The magnetization curve of a spin-½ Heisenberg strip with three sites and one hexagon per cell

Each cell n ∈ ℤ has spins aₙ, bₙ and cₙ of length ½ (ħ = 1), and

H = H₀ − h Sᶻ_total, with H₀ = Σₙ [aₙ·bₙ + aₙ·cₙ + cₙ·aₙ₊₂ + bₙ·bₙ₊₁].

Bound M, the ground state's Sᶻ per cell, for h ≥ 0.

Bounds on energies, M and h are rounded outwards (lower ones down, upper ones up). Widths come from the printed bounds.

Let e(h) be the ground-state energy per cell. At h = 2, the translates of

K = 0.5 a₂·b₂ + 0.5 a₃·b₃ + a₂·c₂ + c₁·a₃ + b₂·b₃ − aᶻ₂ − aᶻ₃ − bᶻ₂ − bᶻ₃ − cᶻ₁ − cᶻ₂

add up to H. The lowest sectors of K begin at −2.303 for total Sᶻ = 0 (20 states), −2.5321 for 1 (15), −2.411 for 2 (6) and −2 for 3 (1). So e(2) ≥ −2.533.

Below, L ≤ e comes in the same way from clusters of up to ten spins, with the best added operator that cancels between translates. These are separate certificates, which are not printed, and L(2) = −2.358 improves on the bound from K. A matrix-product state with ⟨H₀⟩ ≤ ε and magnetization m (both rounded safely) gives e ≤ U = ε − hm, rounded up. Reversing all spins shows that M ≥ 0 for h > 0. A ground state at h is a trial state at h′, so (h′ − h)M ≤ U(h) − L(h′), and the best h′ on each side gives the last column. A cluster certificate proves M = 1.5 for h > 2.823.

h | ε | m | U | L | proved M
0 | −1.5136 | 0 | −1.5136 | −1.615 | within ±0.25
0.25 | −1.5 | 0.1067 | −1.5266 | −1.621 | 0 to 0.34
0.5 | −1.4631 | 0.2059 | −1.566 | −1.65 | 0 to 0.42
0.75 | −1.4041 | 0.3001 | −1.6291 | −1.7 | 0.01 to 0.51
1 | −1.3155 | 0.4011 | −1.7166 | −1.775 | 0.13 to 0.60
1.25 | −1.2057 | 0.5 | −1.8307 | −1.884 | 0.26 to 0.70
1.5 | −1.0873 | 0.584 | −1.9633 | −2.013 | 0.37 to 0.79
1.75 | −0.9081 | 0.6943 | −2.1231 | −2.177 | 0.47 to 0.90
2 | −0.6699 | 0.8209 | −2.3117 | −2.358 | 0.59 to 1.05
2.25 | −0.2963 | 0.9962 | −2.5377 | −2.572 | 0.72 to 1.23
2.5 | 0.1653 | 1.1907 | −2.8114 | −2.85 | 0.95 to 1.35
2.75 | 0.6357 | 1.3697 | −3.1309 | −3.148 | 1.12 to 1.48
3 | 1 | 1.5 | −3.5 | −3.5 | 1.5

The trial magnetization rises at every step of this grid until it saturates.

At h = 1.5, the rows 1 and 2 give (−1.775 + 1.9633)/0.5 ≤ M ≤ (−1.9633 + 2.358)/0.5. That interval depends on the cluster (a run of sites in the order a₁, b₁, c₁, a₂, …) as follows.

best of up to three clusters of each length, by the sum of both L | L(1) | L(2) | M(1.5) | width, as a part of saturation | time
b₁…a₃ | −2.304 | −2.533 | 0 to 1.14 | 76% | 0.1 s
a₁…a₃ | −2.022 | −2.436 | 0 to 0.95 | 63% | 0.3 s
a₁…b₃ | −1.871 | −2.392 | 0.18 to 0.86 | 45% | 0.6 s
a₁…c₃ | −1.792 | −2.368 | 0.34 to 0.81 | 31% | 2 s
first table (up to 10 spins) | −1.775 | −2.358 | 0.37 to 0.79 | 28% | 15 s

The rounded table can't prove an exactly flat plateau, but it limits how wide one can be. A state of magnetization M has ⟨H₀⟩ ≥ L + hM for every row of the first table. To be a ground state it must lie at or below every trial energy, which is possible only between the fields listed here for chosen values of M.

M | ⟨H₀⟩ ≥ | lowest h | highest h
0 | −1.615 | 0 | (−1.4041 + 1.615)/0.3001 ≤ 0.71
1/2 | −1.259 | (−1.259 + 1.4041)/(0.5 − 0.3001) ≥ 0.72 | (−0.9081 + 1.259)/(0.6943 − 0.5) ≤ 1.81
1 | −0.322 | (−0.322 + 0.6699)/(1 − 0.8209) ≥ 1.94 | (0.1653 + 0.322)/(1.1907 − 1) ≤ 2.56